Nucleation of superconductivity at a surface in a reversing magnetic field

The linearized Ginzburg–Landau operator H = −∂²/∂x² + (−i∂/∂y − A(x))² + V(x) acts in the continuum half-plane, with ∂ψ/∂x = ½ψ at x = 0. The field B = A′ is −2 for 0 < x < 2, 0.5 for 2 < x < 3.5 and 1 for x > 3.5, and A(0) = 0. V is 0.5 for 2 < x < 3.5, and otherwise 0. Enclose E, the bottom of the spectrum.

Bounds are rounded outwards (lower ones down, upper ones up), and the least values of G and the parabolas' minima are rounded down. Gaps come from the printed numbers.

Here A = −2x, ½x − 5 and x − 6.75 in turn. For ψ = e^(iky)f(x), the potential for f is (A − k)² + V, with lowest level E(k).

From above, take f = −11 + 24x − 4x² on 0.5 < x < 5.5, and 0 elsewhere.
x | ∫f² | ∫f′² | ∫Af² | ∫A²f²
0.5 to 2 | 1359/5 | 312 | −17181/20 | 98613/35
2 to 3.5 | 4329/5 | 24 | −250029/80 | 6339393/560
3.5 to 5.5 | 7936/15 | 992/3 | −1408 | 80624/21
The best k is ⟨A⟩ ≈ −3.23545, with energy 0.4000 + 10.7863 − 10.4681 + 0.2597 (the last from V), so E ≤ 0.978.

At k = −3.2, for any continuous F, expanding ∫(f′ + Ff)² ≥ 0 bounds E(k) by the least of G = F′ − F² + (A + 3.2)² + V.
x | F | G | least
0 to 0.5 | −0.5 − 1.92x | 8.07 − 14.72x + 0.3136x² | 0.788
0.5 to 1 | −1.78 + 0.64x | 7.7116 − 10.5216x + 3.5904x² | 0.780
1 to 1.5 | −2.22 + 1.08x | 6.3916 − 8.0048x + 2.8336x² | 0.738
1.5 to 2 | −2.16 + 1.04x | 6.6144 − 8.3072x + 2.9184x² | 0.720
2 to 2.5 | −0.04x | 3.7 − 1.8x + 0.2484x² | 0.752
2.5 to 3 | −0.5 + 0.16x | 3.65 − 1.64x + 0.2244x² | 0.749
3 to 3.5 | −0.74 + 0.24x | 3.4324 − 1.4448x + 0.1924x² | 0.732
3.5 to 4 | −2.7 + 0.8x | 6.1125 − 2.78x + 0.36x² | 0.745
4 to 4.5 | −2.7 + 0.8x | 6.1125 − 2.78x + 0.36x² | 0.752
above 4.5 | −3.6 + x | 0.6425 + 0.1x | 1.092
The boundary term has the right sign, as F(0) = −0.5 ≥ −0.5, so E(−3.2) ≥ 0.720, against an uncertified estimate of 0.888.

Outside −6.5 ≤ k ≤ 2.5, |A − k| ≥ 2.5 for 0 ≤ x ≤ 3.5. Any zero of A − k then has 2.5 magnetic lengths of uniform field on each side. Cut out with Neumann ends, that oscillator starts above 0.98|B|, and the potential is higher everywhere else, so E(k) ≥ 0.98. In between, E(k) − k² is a minimum of functions linear in k, so it's concave and lies above its chords. Fine step potentials bound E(k) at each node:
k | E(k) ≥ | parabola below E back to the last node (rounded) | its minimum
−6.5 | 9.545 | – | –
−3.7 | 1.022 | k² + 7.1561k + 13.8095 | 1.022 at −3.7
−3.3 | 0.892 | k² + 6.6750k + 12.0295 | 0.890 at −3.34
−3 | 0.902 | k² + 6.3333k + 10.9020 | 0.874 at −3.17
−2.8 | 0.933 | k² + 5.9550k + 9.7670 | 0.901 at −2.98
−2.5 | 0.975 | k² + 5.4400k + 8.3250 | 0.926 at −2.72
−2 | 0.997 | k² + 4.5440k + 6.0850 | 0.923 at −2.27
−1.5 | 0.999 | k² + 3.5040k + 4.0050 | 0.935 at −1.75
−1 | 0.999 | k² + 2.5000k + 2.4990 | 0.936 at −1.25
−0.5 | 0.999 | k² + 1.5000k + 1.4990 | 0.936 at −0.75
0 | 0.999 | k² + 0.5000k + 0.9990 | 0.936 at −0.25
0.6 | 0.999 | k² − 0.6000k + 0.9990 | 0.909 at 0.30
1.2 | 0.999 | k² − 1.8000k + 1.7190 | 0.909 at 0.90
1.8 | 0.999 | k² − 3.0000k + 3.1590 | 0.909 at 1.50
2.5 | 0.999 | k² − 4.3000k + 5.4990 | 0.876 at 2.15
The weakest stretch, −3.3 to −3, gives E ≥ 0.874.

Finite elements at k = −3.205 give E ≤ 0.88803. Adding nodes where the bound is weakest, with each E(k) bounded to five places:
nodes | weakest k | lower | gap/max abs(B) | seconds
2 | −1.53 | −16 | 8.4 | 0.5
4 | −3.30 | −0.7 | 0.79 | 0.8
7 | 1.85 | 0.57 | 0.16 | 1
11 | −1.50 | 0.74 | 0.074 | 2
16 | 2.15 | 0.877 | 0.0055 | 3
21 | −3.21 | 0.88790 | 6.5e-5 | 3
With 21 nodes, the parabolas stay above the unrounded upper bound outside [−3.22, −3.17], so any minimizing k lies there.

At k = −3.205, ⟨x⟩ ≈ 3.02, ⟨(A − k)²⟩ ≈ 0.333 and E″ ≈ 0.84, and the regions hold 0.1648, 0.5010 and 0.3342 of the state (uncertified). The band dips at least 0.111 below the bulk Landau level 1.